Classical Heisenberg spins on the rectangular lattice, with J₁, J₂ and J₃

The infinite rectangular lattice consists of the integer points (x, y), with metric R² = x² + 2y². Each site has a classical unit vector S in three dimensions, and H = Σ J Sᵢ·Sⱼ, counting each pair once, with couplings labelled by symmetry class.

class | R² | example | pairs per site
1 | 1 | (0,0) to (1,0) | 1
2 | 2 | (0,0) to (0,1) | 1
3 | 3 | (0,0) to (1,1) | 2

Bound the ground-state energy per site, E₀, for (J₁, J₂, J₃) = (5, 5, 3), (−5, −3, 2), (6, 3, 1) and (5, 4, 2).

The Luttinger–Tisza method relaxes |S| = 1 on every site to ⟨|S|²⟩ = 1 on average. The energy is then a quadratic form in Fourier modes, so E₀ ≥ min λ(k), where λ is Λ = ½ Σ J e^(ik·r), summed over the separations r. Here k·r = ux + vy.
Λ = J₁ cos u + J₂ cos v + 2J₃ cos u cos v

Symmetric points of the zone give:
k₁ = (0°, 0°): J₁ + J₂ + 2J₃
k₂ = (180°, 0°): J₂ − J₁ − 2J₃
k₃ = (0°, 180°): J₁ − J₂ − 2J₃
k₄ = (180°, 180°): 2J₃ − J₁ − J₂

For (5, 5, 3), in terms of each class's mean C = ⟨Sᵢ·Sⱼ⟩, the energy per site is E = 5C₁ + 5C₂ + 6C₃ ≥ −16. A squared sum of the spins a, b, c, … of a cluster is never negative, and averaging it over the cluster's symmetry images constrains these means. Brackets give the classes of its pairs.
On the rectangle a (0,0), b (1,0), c (0,1), d (1,1) [ab, cd in class 1; ac, bd in 2; ad, bc in 3], ⟨|a + b + c + d|²⟩ = 4 + 4C₁ + 4C₂ + 4C₃, so L₁ = 1 + C₁ + C₂ + C₃ ≥ 0. So E + 6 = 5L₁ + (1 + C₃) ≥ 0.
In floating point, λ = 16, −6, −6, −4 at the symmetric points. The least found is −6, at k₂ and k₃.
Collinear spins at azimuth k·r on the site at r, with k = (0°, 180°), all at polar angle 90° (as whenever none is given), have C = (1, −1, −1) and E = −6. So E₀ = −6. Relative to the size of the upper bound, the gaps were 167% (bonds) and 0 (squares). The lower bound used only ⟨|S|²⟩ = 1, so it holds for every mode. The uniform mode has eigenvalue 16, so at magnetization M, E ≥ −6 + 22M², and a field h ≥ 44, which adds −hM, saturates the spins.

For (−5, −3, 2), E = −5C₁ − 3C₂ + 4C₃ ≥ −12.
On the sites of L₁, ⟨|a − b − c + d|²⟩ = 4 − 4C₁ − 4C₂ + 4C₃, so L₂ = 1 − C₁ − C₂ + C₃ ≥ 0. So E + 6 = 3L₂ + 2(1 − C₁) + (1 + C₃) ≥ 0.
Here λ = −4, −2, −6, 12 at the symmetric points. The least found is −6, at k₃.
Collinear spins with k = (0°, 180°) have C = (1, −1, −1) and E = −6. So E₀ = −6. The gaps were 100% (bonds) and 0 (squares).

For (6, 3, 1), E = 6C₁ + 3C₂ + 2C₃ ≥ −11. Better, E + 7 = 2L₁ + 4(1 + C₁) + (1 + C₂) ≥ 0.
Here λ = 11, −5, 1, −7 at the symmetric points. The least found is −7, at k₄.
Collinear spins with k = (180°, 180°) have C = (−1, −1, 1) and E = −7. So E₀ = −7. The gaps were 57% (bonds) and 0 (squares).

For (5, 4, 2), E = 5C₁ + 4C₂ + 4C₃ ≥ −13. Better, E + 5 = 4L₁ + (1 + C₁) ≥ 0.
Here λ = 13, −5, −3, −5 at the symmetric points. The least found is −5, at k₂ and k₄.
Collinear spins with k = (180°, 0°) have C = (−1, 1, −1) and E = −5. So E₀ = −5. The gaps were 160% (bonds) and 0 (squares).